Size consistency of a 2-RDM bound: three empty orbitals and one lone pair of CaBe at 3.35 Å, far from one C–C π bond and one empty orbital of silylacetylene with its C1–C2 bond stretched to 3.05 Å

A. CaBe, with its nuclei 3.35 Å apart along z. We keep 2 electrons in 4 localized RHF/def2-SVP orbitals, and freeze the other 22. Filled in the mean field: 1 = s(Ca). Empty: 2 = px(Ca), 3 = py(Ca), 4 = pz(Be).

B. Silylacetylene (C₂H₄Si, SMILES C#C[SiH3], with its heavy atoms numbered from the left), with its C1–C2 bond stretched from 1.20 to 3.05 Å. Its heavy atoms lie along y. We keep 2 electrons in 3 localized RHF/def2-SVP orbitals, and freeze the other 28. Filled in the mean field: 5 = πx(C1–C2). Empty: 6 = πx*(C1–C2), 7 = py(C2).

H = Σ h_pq E_pq + ½ Σ (pq|rs)(E_pq E_rs − δ_qr E_ps), where E_pq = a_p†a_q + b_p†b_q, and a and b annihilate up and down electrons. Our bounds are for this finite model, defined by these rounded integrals, with h_pq = h_qp, (pq|rs) = (qp|rs) = (rs|pq) and all others zero. All energies are in millihartree.
h11 = −410, h22 = −297, h33 = −297, h44 = −194, h55 = −635, h66 = −471, h77 = −692, h14 = −13, h56 = 84
(11|11) = 212, (11|22) = 215, (11|33) = 215, (11|44) = 162, (22|22) = 240, (22|33) = 210, (22|44) = 148, (33|33) = 240, (33|44) = 148, (44|44) = 358, (55|55) = 390, (55|66) = 277, (55|77) = 441, (66|66) = 473, (66|77) = 262, (77|77) = 664
(12|12) = 48, (13|13) = 48, (14|14) = 22, (23|23) = 15, (24|24) = 5, (34|34) = 5, (56|56) = 112, (57|57) = 23, (67|67) = 7
(11|14) = 13, (22|14) = 20, (33|14) = 20, (44|14) = −56, (55|56) = −84, (66|56) = 98, (77|56) = −129
(12|24) = 15, (13|34) = 15, (57|67) = −12

A and B are so far apart that they don't interact, but we treat them as one system, so N = 4. Does the error of a lower bound add over the two, and how cheaply can we bound the energy E of the lowest singlet to within 0.5, using no density matrix that covers a whole molecule? The variational 2-RDM (two-electron reduced density matrix) lower bound, or bootstrap, is a semidefinite program. Its unknowns are the one- and two-body moments (expectation values), and it minimizes ⟨H⟩ under conditions that the true state meets. The moments that it finds, the minimizer, need not be those of any state. They can be taken real, and averaged over spin rotations, the changes of orbitals' signs that leave H unchanged and a common phase of A's orbitals. We start with the sum rules ⟨N⟩ = 4, ⟨E_pq N⟩ = 4⟨E_pq⟩ and ⟨S²⟩ = 0, and with ⟨O†O⟩ ≥ 0 for every O that removes two electrons (the P condition), adds two (Q) or moves one (G). At each step we try further conditions, going on to larger ones, up to a limit, if none gains much. We shortlist them by their results, and from that list keep the cheapest that meets the target, or else the cheapest that gains at least half as much as the best.

For orbital 1, say, α1 = a1†a1, β1 = b1†b1, α1′ = 1 − α1, n1 = E11, m1 = 2 − n1, q1 = n1 − 1, S1 is its spin, and z1, s1 and d1 project on zero, single and double occupation. A configuration lists the number of electrons in each orbital. The upper bound comes from a trial state, here the lowest singlet eigenvector, at −1571.49. Its main configurations, with their weights rounded down, are 2000200 53.1%, 2000110 22.8%, 2000020 18.3%, 0200200 1.5%, 0020200 1.5%, 0200110 0.65%. Numbers are computed in floating point unless they are called proved. Proved bounds are rounded outwards. Unproved energies and gains can be off by 1 in their last digit, as we round them so that they add up. Working uses the printed numbers, an expectation value given without working uses the unrounded moments, and a 0 may be a small number rounded.

The best way to share the electrons is A with 2 electrons and spin 0, at −624.89, and B with 2 electrons and spin 0, at −946.60. On each alone, P, Q and G leave gaps of 0.00 and 0.00, which add up to 0.00. H has no terms that link A and B, so equally good minimizers can differ in the moments that do, and a difference or violation there may cost no energy.

Step 1. P, Q and G give −1577.78, which leaves a gap of 6.29. We show a few of the moments, rounded, in units of 10⁻⁴. We mostly pick ones that differ a lot from the trial state's, or that a test below depends on.
moment | meaning | trial state | minimizer
n7 | electrons in py(C2) of B | 13 | 2346
m1n2 | holes in s(Ca) of A times electrons in px(Ca) of A | 1078 | 1602
m1n3 | holes in s(Ca) of A times electrons in py(Ca) of A | 1078 | 1602
q5q6 | excess electrons in πx(C1–C2) of B times excess electrons in πx*(C1–C2) of B | −7564 | −5691
S1·S5 | spin correlation of s(Ca) of A and πx(C1–C2) of B | 0 | −836
S6·S7 | spin correlation of πx*(C1–C2) of B and py(C2) of B | 0 | −597
E65 | an electron from πx(C1–C2) of B to πx*(C1–C2) of B | 2153 | 2066
Against the trial state, the minimizer changes the terms of H that move no electrons by −10.8. Among the others, it saves most on moving an electron from πx(C1–C2) of B to πx*(C1–C2) of B (−8.7).

From the trial state to the minimizer, A's mean number of electrons goes 2.0000 → 1.8691, its variance 0.0000 → 0.0064 and its squared spin 0.0000 → 0.1787. A's energy changes by +22.43, and B's by −28.72.

To find the numbered tests, we scan thousands of simple inequalities at the minimizer, and pick a few that it breaks, favouring short ones with a large estimated gain.

Erdahl's T2 condition is ⟨O†O + OO†⟩ ≥ 0 for any sum O of products of a creator followed by two annihilators. The three-body terms cancel.
(1) This tests the amplitude for moving an electron from πx(C1–C2) of B to πx*(C1–C2) of B with the T2 operators u = b6†a6a7 and v = b6†a5a7, writing (u,v) for ⟨u†v + vu†⟩.
(u,u) = ⟨α6β6′α7 + α6′β6α7′⟩ = ⟨β6 − α6β6 + α6α7 − β6α7⟩ = 3315 − 1854 + 23 − 421 = 1063
(v,v) = ⟨α5β6′α7 + α5′β6α7′⟩ = ⟨β6 − α5β6 + α5α7 − β6α7⟩ = 3315 − 1406 + 402 − 421 = 1890
(u,v) = ⟨−a6†a5β6 + a6†a5α7⟩ = −(−1535) + 96 = 1631
For O = 4u − 3v, (O,O) = 16(1063) + 9(1890) − 24(1631) = −5126, which is impossible. The trial state gives 49.

(2) X = α1′ + β1′ − α2 − α3 takes integer values, so X(X − 1) ≥ 0.
⟨½X(X − 1)⟩ = ⟨α2 + α3 + α1′β1′ − α1′α2 − β1′α2 − α1′α3 − β1′α3 + α2α3⟩ = 401 + 401 + 471 − 401 − 401 − 401 − 401 + 0 = −331, which is impossible. The trial state gives 9.

T1 is like T2, but for products of three annihilators. T2′ extends T2 by letting each of its two squares add its own single annihilators, on any of the same orbitals, to O. Braces limit O to some orbitals. Three sets in braces give the orbitals for each of O's three factors. A triangle inequality says that the probabilities of an occupation pattern on three spin orbitals and of its opposite have a nonnegative sum. The Brillouin conditions are ⟨[H, E_pq]⟩ = 0, which holds in any eigenstate.
A condition's cost is its number of Lagrange multipliers: one for an equation or inequality, and r(r + 1)/2 for each spin block with r rows, which makes 3724 for P, Q and G. Its least eigenvalue is that of its matrix at the current minimizer, in the moments' units, with a row for each distinct product of operators. Its gain is the rise in the bound when we add it and solve again.
We usually include T1 or T2 on one whole molecule, drawn at random. To search for good orbitals for another condition, we estimate the gains of many choices, solve with up to three of the most promising, and list the best. Other candidates may just take the orbitals of a numbered test. In all we solve with 12 conditions, and list 10.
condition | cost | least eigenvalue | gain
(2) alone | 1 | – | 3.73
T2 on {6}†{7}{5,6} | 13 | −206 | 0.26
Brillouin conditions | 21 | – | 0.00
T1 on {1,2,3} | 37 | −175 | 2.40
T1 on {5,6}{5,6}{1,6,7} | 58 | −274 | 0.44
T2′ on {5,6}†{7}{5,6} | 115 | −215 | 0.35
T2 on {6,7}†{2,7}{1,5,6} | 378 | −206 | 0.37
T2 on {5,6,7} | 423 | −215 | 0.57
all triangle inequalities | 728 | −196 | 0.55
T2 on {1,2,3,4} | 2380 | 0 | 0.00
Nothing comes from the Brillouin conditions, since P, Q and G are the same in any orbitals, so that no rotation of the minimizer can lower its energy. We keep (2) alone, and the gap falls to 2.56.

Step 2.
moment | meaning | trial state | minimizer
n7 | electrons in py(C2) of B | 13 | 1918
z1 | s(Ca) of A empty | 548 | 531
q5n7 | excess electrons in πx(C1–C2) of B times electrons in py(C2) of B | −13 | −1296
S1·S7 | spin correlation of s(Ca) of A and py(C2) of B | 0 | −702
E41² | a pair from s(Ca) of A to pz(Be) of A | −582 | −1006

A's mean number of electrons goes 2.0000 → 1.9546, its variance 0.0000 → 0.0226 and its squared spin 0.0000 → 0.0495. A's energy changes by +9.39, and B's by −11.95.

(3) The spin of py(C2) of B can couple to s(Ca) of A only while that holds one electron, and S1·S7 is −¾ in a singlet and ¼ in a triplet. So S1·S7 ≥ −¾ s1.
⟨¾ s1 + S1·S7⟩ = ¾(574) + (−702) = −271.5, which is impossible. The trial state gives 2.9.

(4) X = α5 + α6 + α7 + β7 − 1 takes integer values, so X(X − 1) ≥ 0.
⟨½X(X − 1)⟩ = ⟨1 − α5 − α6 − α7 − β7 + α5α6 + α5α7 + α5β7 + α6α7 + α6β7 + α7β7⟩ = 10000 − 6254 − 3014 − 959 − 959 + 46 + 120 + 191 + 61 + 403 + 14 = −351, which is impossible. The trial state gives 0.

(5) X = q5 + q6 + 2 n7 takes integer values, so X² ≥ X.
⟨X⟩ = ⟨q5 + q6 + 2 n7⟩ = 2509 + (−3973) + 2(1918) = 2372
⟨X²⟩ = ⟨2 + 4 n7 − s5 − s6 + 8 d7 + 2 q5q6 + 4 q5n7 + 4 q6n7⟩ = 20000 + 4(1918) − 2311 − 2445 + 8(14) + 2(−6186) + 4(−1296) + 4(−989) = 1516
⟨½X(X − 1)⟩ = ½(1516) − ½(2372) = −428, which is impossible. The trial state gives 6.6.

We can ask that a few orbitals have a positive reduced density matrix, with only the electron numbers and spins that the other orbitals can complete. Its higher moments are new unknowns, shared with any other condition on those orbitals. A density matrix has a row for each allowed state. Higher moments are chosen to make the least eigenvalue as large as possible, even where kept conditions share them.
We solve with 15 conditions, and list 12.
condition | cost | least eigenvalue | gain
(4) alone | 1 | – | 1.29
(5) alone | 1 | – | 1.22
density matrix of {1,7} | 15 | −45 | 0.07
T1 on {1,2,3} | 37 | 21 | 0.00
T1 on {1,4}{5,6}{5,6} | 39 | −118 | 0.09
T2 on {5,6}†{7}{5,6} | 46 | −174 | 1.87
(4) for every choice of orbitals | 105 | – | 1.72
(5) for every choice of orbitals | 105 | – | 1.22
T1 on {1,3,5,6} | 220 | −151 | 0.10
T1 on {1,2,3,4} | 220 | −18 | 0.01
density matrices of {1,2,7}, {1,3,7} and {1,5,6} | 273 | −33 | 1.28
all triangle inequalities | 728 | −181 | 0.43
The last addition has cut the gain of T1 on {1,2,3} from 2.40 to 0.00. We keep (4) alone, and the gap falls to 1.27.

Step 3.
moment | meaning | trial state | minimizer
n7 | electrons in py(C2) of B | 13 | 417
q5q6 | excess electrons in πx(C1–C2) of B times excess electrons in πx*(C1–C2) of B | −7564 | −7157
S1·S5 | spin correlation of s(Ca) of A and πx(C1–C2) of B | 0 | −389
S6·S7 | spin correlation of πx*(C1–C2) of B and py(C2) of B | 0 | −196
E41² | a pair from s(Ca) of A to pz(Be) of A | −582 | −987

A's mean number of electrons goes 2.0000 → 1.9673, its variance 0.0000 → 0.0074 and its squared spin 0.0000 → 0.0427. A's energy changes by +6.8144, and B's by −8.0889.

(6) This tests the amplitude for moving an electron from πx(C1–C2) of B to πx*(C1–C2) of B with the T2 operators u = b6†a6a7, v = b6†a5a7 and w = b2†a2a7.
(u,u) = ⟨α6β6′α7 + α6′β6α7′⟩ = ⟨β6 − α6β6 + α6α7 − β6α7⟩ = 3064 − 1877 + 5 − 136 = 1056
(v,v) = ⟨α5β6′α7 + α5′β6α7′⟩ = ⟨β6 − α5β6 + α5α7 − β6α7⟩ = 3064 − 1224 + 6 − 136 = 1710
(w,w) = ⟨α2β2′α7 + α2′β2α7′⟩ = ⟨β2 − α2β2 + α2α7 − β2α7⟩ = 253 − 253 + 13 − 12 = 1
(u,v) = ⟨−a6†a5β6 + a6†a5α7⟩ = −(−1455) + (−5) = 1450
(u,w) = ⟨−a2†b6†b2a6⟩ = 0
(v,w) = ⟨−a2†b6†b2a5⟩ = 0
For O = 5u − 4v + w, (O,O) = 25(1056) + 16(1710) + 1 − 40(1450) + 10(0) − 8(0) = −4239, which is impossible. The trial state gives 5.2.

We solve with 9 conditions, and list 6.
condition | cost | least eigenvalue | gain
(6) alone | 1 | – | 0.31
Brillouin conditions | 21 | – | 0.00
T1 on {5,6,7} | 37 | −132 | 0.21
T1 on {2,5,6,7} | 220 | −132 | 0.21
T2 on {5,6,7} | 423 | −114 | 0.72
density matrix of {2,4,5,6} | 507 | −5.9 | 0.29
We keep T2 on {5,6,7}, and the gap falls to 0.55.

Step 4.
moment | meaning | trial state | minimizer
m1n4 | holes in s(Ca) of A times electrons in pz(Be) of A | 40 | 150
m1q5 | holes in s(Ca) of A times excess electrons in πx(C1–C2) of B | 404 | −952
m1q6 | holes in s(Ca) of A times excess electrons in πx*(C1–C2) of B | −406 | 1054
q5n7 | excess electrons in πx(C1–C2) of B times electrons in py(C2) of B | −13 | −90
E41² | a pair from s(Ca) of A to pz(Be) of A | −582 | −1024
Against the trial state, the minimizer changes the terms of H that move no electrons by −3.46. Among the others, it saves most on moving a pair from s(Ca) of A to pz(Be) of A (−0.97).

A's mean number of electrons goes 2.0000 → 1.9817, its variance 0.0000 → 0.0005 and its squared spin 0.0000 → 0.0288. A's energy changes by +3.93, and B's by −4.48.

(7) X = α1′ + β1′ − α2 − β3 − α4 takes integer values, so X(X − 1) ≥ 0.
⟨½X(X − 1)⟩ = ⟨α2 + β3 + α4 + α1′β1′ − α1′α2 − β1′α2 − α1′β3 − β1′β3 − α1′α4 − β1′α4 + α2β3 + α2α4 + β3α4⟩ = 281 + 281 + 38 + 558 − 280 − 281 − 281 − 280 − 38 − 37 + 0 + 0 + 0 = −39, which is impossible. The trial state gives 0.

(8) X = q5 + q6 + n7, the electrons in molecule B less 2, takes integer values, so X² ≥ X.
⟨X⟩ = ⟨q5 + q6 + n7⟩ = 3688 + (−3617) + 112 = 183
⟨X²⟩ = ⟨2 + n7 − s5 − s6 + 2 d7 + 2 q5q6 + 2 q5n7 + 2 q6n7⟩ = 20000 + 112 − 2528 − 2557 + 2(13) + 2(−7377) + 2(−90) + 2(−55) = 9
⟨½X(X − 1)⟩ = ½(9) − ½(183) = −87, which is impossible. The trial state gives 0.

We solve with 11 conditions, and list 8.
condition | cost | least eigenvalue | gain
(8) alone | 1 | – | 0.45
(7) alone | 1 | – | 0.41
(8) for every choice of orbitals | 35 | – | 0.45
T1 on {5,6,7} | 37 | −52 | 0.10
T1 on {5,6}{5,6}{1,6,7} | 58 | −266 | 0.10
T1 on {1,2,3,4} | 220 | 1.8 | 0.00
density matrix of {1,4,5,6} | 507 | −20 | 0.09
all triangle inequalities | 728 | −0.78 | 0.00
We keep (8) alone, and the gap falls to 0.10.

In place of our additions, the density matrices of {1,2,3,4} and {5,6,7} would treat each molecule exactly, cost 598 and leave 0.00. Since H conserves A's number of electrons, we could also fix it with further sum rules, and take the least of the bounds for all possible numbers. For those nearest the trial state's, P, Q and G alone then give −1377.10 for 1, −1571.49 for 2 and −1235.61 for 3.

Our four additions cost 426, and meet the target. Leaving out each addition in turn would lose 0.11, 0.03, 0.46 and 0.45. So (4), the costliest that the target can spare, could now be dropped, which would save 1 and leave a gap of 0.13. For comparison, P, Q and G would leave 3.25 with all of T1 at a cost of 6958, or 4.55 with all of T2′ at a cost of 74781.

For the conditions that we kept, the Lagrange multipliers write H as a constant plus terms with nonnegative expectation values (a sum-of-squares certificate, too long to print). Rounding them and the trial state, checking in exact arithmetic and rounding the result outwards proves −1571.60 ≤ E ≤ −1571.49.
Evaluating the certificate in the trial state shows where the remaining gap is, rounded so as to add up: 0.01 in P, 0.02 in G and 0.07 in (2). The other conditions have under 0.01 each.